Young-diagram inequalities for an SU(3) strip with two sites, three triangles and one square per cell

For each n ∈ ℤ, the sites aₙ and bₙ have three states (colours), P swaps two sites, and

H = Σₙ [P(aₙ, bₙ) + P(bₙ, aₙ₊₁) + 2 [P(aₙ, aₙ₊₁) + P(bₙ, bₙ₊₁)] + P(aₙ, aₙ₊₂)].

Bound the ground-state energy per cell, e, in exact rationals.

Bounds and percentage ranges are rounded outwards (lower ends down, upper ends up), but values after ≈ are rounded to the nearest. The gap and percentages come from the printed bounds.

Averaged over n, let x = ⟨P(aₙ, bₙ) + P(bₙ, aₙ₊₁)⟩/2, y = ⟨P(aₙ, aₙ₊₁)⟩, z = ⟨P(aₙ, aₙ₊₂)⟩ and u = ⟨P(bₙ, bₙ₊₁)⟩, so that e = 2x + 2y + z + 2u. A block here is two groups of sites, with one coupling inside each and one between them. The sum P(A) of all swaps in a group equals Σ(column − row) over the boxes of its Young diagram, which has at most three rows and is written by row lengths. The swaps across are P(A; B) = P(A ∪ B) − P(A) − P(B), and α⊗β → γ gives the diagrams of A, B and A ∪ B. A block's lowest level, averaged over its images under the lattice's symmetries, is a linear inequality on the means, and a linear program combines these.

Single bonds give x ≥ −1, y ≥ −1, z ≥ −1 and u ≥ −1, so e ≥ −2 − 2 − 1 − 2 = −7. Such blocks of three gain nothing in x, y, z and u alone.

Blocks of up to four sites:
- P(a₁, b₂; b₁, a₂) is least for [11]⊗[2] → [211], at −2 + 1 − 1 = −2, tied with [2]⊗[11] → [211] and [2]⊗[2] → [22], so 2x + y + u ≥ −2 (the last optimum had −4).
- P(b₁, a₂, b₃; b₂) is least for [21]⊗[1] → [211], at −2 − 0 = −2, so x + 2u ≥ −2 (was −3).
- P(a₁, a₄; a₂, a₃) is least for [11]⊗[2] → [211], at −2 + 1 − 1 = −2, tied with [2]⊗[11] → [211] and [2]⊗[2] → [22], so y + z ≥ −1 (was −2).
- 2P(a₁, a₃; a₂) − P(a₁, a₃) is least for [11]⊗[1] → [111], at 2(−3 + 1) − (−1) = −3, tied with [2]⊗[1] → [21], so 4y − z ≥ −3.
Then e = (2/3)(2x + y + u) + (2/3)(x + 2u) + (16/15)(y + z) + (1/15)(4y − z) ≥ −4/3 − 4/3 − 16/15 − 1/5 = −59/15 ≈ −3.9333. An optimal point is x = −2/15, y = −4/5, z = −1/5, u = −14/15.

Blocks of five sites:
- P(b₁, a₂, a₃, b₃; b₂) is least for [22]⊗[1] → [221], at −2 − 0 = −2, tied with [31]⊗[1] → [311], so x + u ≥ −1 (was −16/15).
Then e = 2(x + u) + (6/5)(y + z) + (1/5)(4y − z) ≥ −2 − 6/5 − 3/5 = −19/5 = −3.8. An optimal point is x = −1/20, y = −4/5, z = −1/5, u = −19/20. Such blocks of six gain nothing in x, y, z and u alone.

Bring in the uncoupled p = ⟨P(bₙ, bₙ₊₂)⟩, which must cancel in the end:
- 2P(a₁, b₂, a₄; a₂, a₃) + P(a₂, a₃) is least for [21]⊗[2] → [221], at 2(−2 − 0 − 1) + 1 = −5, tied with [3]⊗[11] → [311], so 4x + 5y + 4z ≥ −5.
- P(a₁, b₁, b₂, a₃, a₄; a₂) is least for [32]⊗[1] → [321], at 0 − 2 = −2, tied with [41]⊗[1] → [411], so 2x + 2y + z ≥ −2.
- P(b₁, a₂, a₃, b₃, b₄; b₂) is least for [32]⊗[1] → [321], at 0 − 2 = −2, tied with [41]⊗[1] → [411], so 2x + 2u + p ≥ −2.
- 2P(b₁, b₃; b₂) − P(b₁, b₃) is least for [11]⊗[1] → [111], at 2(−3 + 1) − (−1) = −3, tied with [2]⊗[1] → [21], so 4u − p ≥ −3.
Then e = (2/9)(4x + 5y + 4z) + (2/9)(2x + 2y + z) + (1/3)(2x + 2u + p) + (1/9)(4y − z) + (1/3)(4u − p) ≥ −10/9 − 4/9 − 2/3 − 1/3 − 1 = −32/9 ≈ −3.5556. An optimal point is x = −1/6, y = −7/9, z = −1/9, u = −7/9, p = −1/9.

All two-group blocks of up to six among nine consecutive sites (ordered a₁, b₁, a₂, …), with 12 unknowns, give e ≥ −166/47 ≈ −3.5319 from 8 inequalities, a separate certificate that is not printed. The uncoupled p was picked with hindsight, by trying subsets of the means in this program's certificate.

From above, take products of antisymmetrized blocks. A swap is −1 inside one, and between blocks its mean is the chance of equal colours. Periods of 1, 2, 3 and 4 cells were searched.
- Single sites, repeated every three cells: give colour 1 to a₁, b₂, colour 2 to b₁, a₃ and colour 3 to a₂, b₃. Then x = 0, y = 0, z = 0 and u = 0, so e ≤ 0.
- Pairs, repeated every three cells: antisymmetrize a₁a₂ in colours {1, 2} and b₂b₃ in colours {1, 2}; give colour 3 to b₁, a₃. Then x = (4×0 + 2×1/2)/6 = 1/6, y = (−1 + 2×0)/3 = −1/3, z = (2×0 + 1/2)/3 = 1/6 and u = (2×0 − 1)/3 = −1/3, so e ≤ −5/6 ≈ −0.8333.
- Up to three sites, repeated every three cells: antisymmetrize a₁a₂a₃ in a singlet and b₁b₂b₃ in a singlet. Then x = 1/3, y = (−2×1 + 1/3)/3 = −5/9, z = (−1 + 2×1/3)/3 = −1/9 and u = (−2×1 + 1/3)/3 = −5/9, so e ≤ −5/3 ≈ −1.6667.

Numerically, weighted clusters of 9 sites certify e ≥ −2.934 (5 s), and a matrix-product state of bond dimension 32 certifies e ≤ −2.419 (2 s). The gap between the rational bounds −166/47 (from all two-group blocks) and −5/3 is 1.865, about 39% of the best upper bound's depth below the infinite-temperature energy of 7/3. By the numerical bounds, the rational lower bound's own error is 32 to 60% of that gap.

The matrix-product state has x = −0.072, y = −0.525, z = −0.037, u = −0.594 and p = 0.112 (uncertified). Its excess over −32/9, which includes its own error, is the sum of each inequality's slack times its multiplier:

inequality | slack | multiplier | product
4x + 5y + 4z ≥ −5 | 1.939 | 2/9 | 0.431
2x + 2y + z ≥ −2 | 0.769 | 2/9 | 0.171
2x + 2u + p ≥ −2 | 0.780 | 1/3 | 0.260
4y − z ≥ −3 | 0.937 | 1/9 | 0.104
4u − p ≥ −3 | 0.512 | 1/3 | 0.171

These products, from the rounded means, add up to 1.137.

With coupling J on the y and u bonds, e = 2x + Jy + z + Ju. Keep to coupled pairs. Other blocks then matter too:
- 2P(a₁, a₂; b₁) − P(a₁, a₂) is least for [11]⊗[1] → [111], at 2(−3 + 1) − (−1) = −3, tied with [2]⊗[1] → [21], so 4x − y ≥ −3.
- P(a₁, b₂, b₃, a₅; a₃) is least for [22]⊗[1] → [221], at −2 − 0 = −2, tied with [31]⊗[1] → [311], so x + z ≥ −1.
- P(a₁, b₂; b₁, a₃) is least for [11]⊗[2] → [211], at −2 + 1 − 1 = −2, tied with [2]⊗[11] → [211] and [2]⊗[2] → [22], so 2x + z + u ≥ −2.
- P(a₁, a₂, b₂, b₃, a₅; a₃) is least for [32]⊗[1] → [321], at 0 − 2 = −2, tied with [41]⊗[1] → [411], so 2x + y + 2z ≥ −2.
- P(a₁, a₂, b₂, a₄, a₅; a₃) is least for [32]⊗[1] → [321], at 0 − 2 = −2, tied with [41]⊗[1] → [411], so x + 2y + 2z ≥ −2.

J | optimal x, y, z, u | e ≥
0 to 1/3 | −3/4, 0, −1/4, −1/4 | −7/4 − (1/4)J
1/3 to 4/5 | −11/14, −1/7, −1/7, −3/14 | −12/7 − (5/14)J
4/5 to 1 | −1/2, −1/3, −1/3, −1/2 | −4/3 − (5/6)J
1 to 7/6 | −1/3, −1/3, −1/2, −2/3 | −7/6 − J
7/6 to 16/11 | −2/19, −15/19, −3/19, −17/19 | −7/19 − (32/19)J
16/11 to 4 | 0, −4/5, −1/5, −1 | −1/5 − (9/5)J